A Landau-level droplet of eight spin-polarized fermions at L = 46 with Coulomb repulsion: bounds from smaller clusters

Eight spin-polarized fermions in the plane are restricted to one Landau level, with orbitals of angular momentum 0, 1, 2, … and total angular momentum L = 46, which leaves 288 states. A pair of relative angular momentum m (odd) has the energy V_m = (2m − 1)!!/(2m)!!, which is 1/r in the lowest level, scaled. Bound the least interaction energy E.

Bounds are rounded outwards (lower ones down, upper ones up), the certificate's constant down, and the first term of each S(x) up. Gaps come from the printed numbers.

The energy is Σ V_m n_m, where n_m ≥ 0 is the mean number of pairs with that m, so conditions on the n_m bound it from below. The m of the 28 pairs sum to 8/2 times the part of L that isn't in the centre of mass, so Σ m n_m ≤ 8·46/2 = 184, a mean m ≤ 46/7. The optimum, on the convex hull of V_m, is n₅ = 6 and n₇ = 22, with V₅ = 63/256 and V₇ = 429/2048, so E ≥ 6·(63/256) + 22·(429/2048) → 6.08.

The guiding-centre structure factor at wave number √x is a mean square. Averaged over directions, that says S(x) = 4 exp(x/2) + Σ n_m L_m(x) ≥ 0, with Laguerre's L_m. With the first term rounded up, that optimum has S(0.5) ≈ 5.14 + 6·(−0.446) + 22·(−0.518) ≈ −8.9. Imposing it at 19 points up to x = 5 gives 7.15, at n₁ ≈ 0.852, n₃ ≈ 15.05, n₉ ≈ 2.10, n₁₁ ≈ 8.48 and n₁₇ ≈ 1.52 (rounded afterwards). The rounded certificate is V_m ≥ 0.4273 − 0.0183 m + 0.207 L_m(0.5) + 0.0151 L_m(0.6) + 0.0372 L_m(1.5) for m = 1, 3, …, 45, so E ≥ 28·0.4273 − 0.0183·184 − 0.207·5.14 − 0.0151·5.4 − 0.0372·8.47 ≥ 7.13. The unrounded certificate, which isn't printed, proves the stronger 7.15.

Clusters give another bound. Let e_k(M) be the least energy of k particles with angular momentum M. Any k of the eight have the same energy per pair as the whole, and a mean internal M ≤ 46(k − 1)/7, so the lower convex hull of e_k over all M ≤ 46 bounds that energy. Only M near the mean are listed, but the hull also takes in the others, bounded by diagonalization or by the hull for k − 1.
k = 3, mean M ≤ 92/7: for M = 9 to 18, e₃ ≥ 0.8085, 0.8085, 0.7785, 0.6986, 0.6986, 0.6823, 0.6234, 0.6234, 0.6117, 0.5682. The hull rests on M = 12 and 15, so E ≥ (28/3)·[(13/21)·0.6986 + (8/21)·0.6234] ≥ 6.25.
k = 4, mean M ≤ 138/7: for M = 15 to 24, e₄ ≥ 1.6933, 1.6519, 1.6131, 1.4733, 1.4733, 1.4423, 1.4038, 1.3289, 1.3289, 1.305. The hull rests on M = 18 and 22, so E ≥ (28/6)·[(4/7)·1.4733 + (3/7)·1.3289] ≥ 6.58.
k = 5, mean M ≤ 184/7: for M = 22 to 31, e₅ ≥ 2.7417, 2.7221, 2.6774, 2.5357, 2.5227, 2.4924, 2.4533, 2.4124, 2.2875, 2.2875. The hull rests on M = 25 and 30, so E ≥ (28/10)·[(26/35)·2.5357 + (9/35)·2.2875] ≥ 6.92.
k = 6, mean M ≤ 230/7: for M = 28 to 37, e₆ ≥ 4.2807, 4.1642, 4.0251, 4.02, 3.9824, 3.8574, 3.8388, 3.7117, 3.7077, 3.6774. The hull rests on M = 30 and 35, so E ≥ (28/15)·[(3/7)·4.0251 + (4/7)·3.7117] ≥ 7.17.
k = 7, mean M ≤ 276/7: for M = 35 to 44, e₇ ≥ 5.9215, 5.8204, 5.8029, 5.6758, 5.5467, 5.5467, 5.4548, 5.408, 5.3299, 5.2682. The hull rests on M = 39 and 45, so E ≥ (28/21)·[(13/14)·5.5467 + (1/14)·5.1425] ≥ 7.35.

From above, the best single configuration, in the orbitals 0, 1, 5, 6, 7, 8, 9, 10, has n₁, n₃, …, n₁₅ ≈ 5.22, 5.96, 4.75, 3.28, 1.94, 1.94, 2.00, 1.65 and, from all its unrounded n_m, E ≤ 7.74. Diagonalization gives 4.14, 6.91, 4.96, 3.17, 2.26, 1.95, 1.73, 1.37 and E ≤ 7.53.
bound | largest matrix | E ≥ | gap/7.53 | time
pairs | 1 | 6.08 | 19% | –
pairs and S(x) | 1 | 7.15 | 5.0% | 20 ms
k = 3 | 27 | 6.25 | 17% | 10 ms
k = 4 | 136 | 6.58 | 13% | 50 ms
k = 5 | 748 | 6.92 | 8.1% | 0.7 s
k = 6 | 1360 | 7.17 | 4.8% | 2 s
k = 7 | 860 | 7.35 | 2.4% | 0.6 s

For L = 43 to 48, the best of these methods, rerun at each L (reaching k = 7, 7, 7, 7, 7 and 5, with clusters capped at 1,600 states), put E in [7.63, 7.87], [7.53, 7.77], [7.44, 7.67], [7.35, 7.53], [7.28, 7.53], [7.00, 7.41].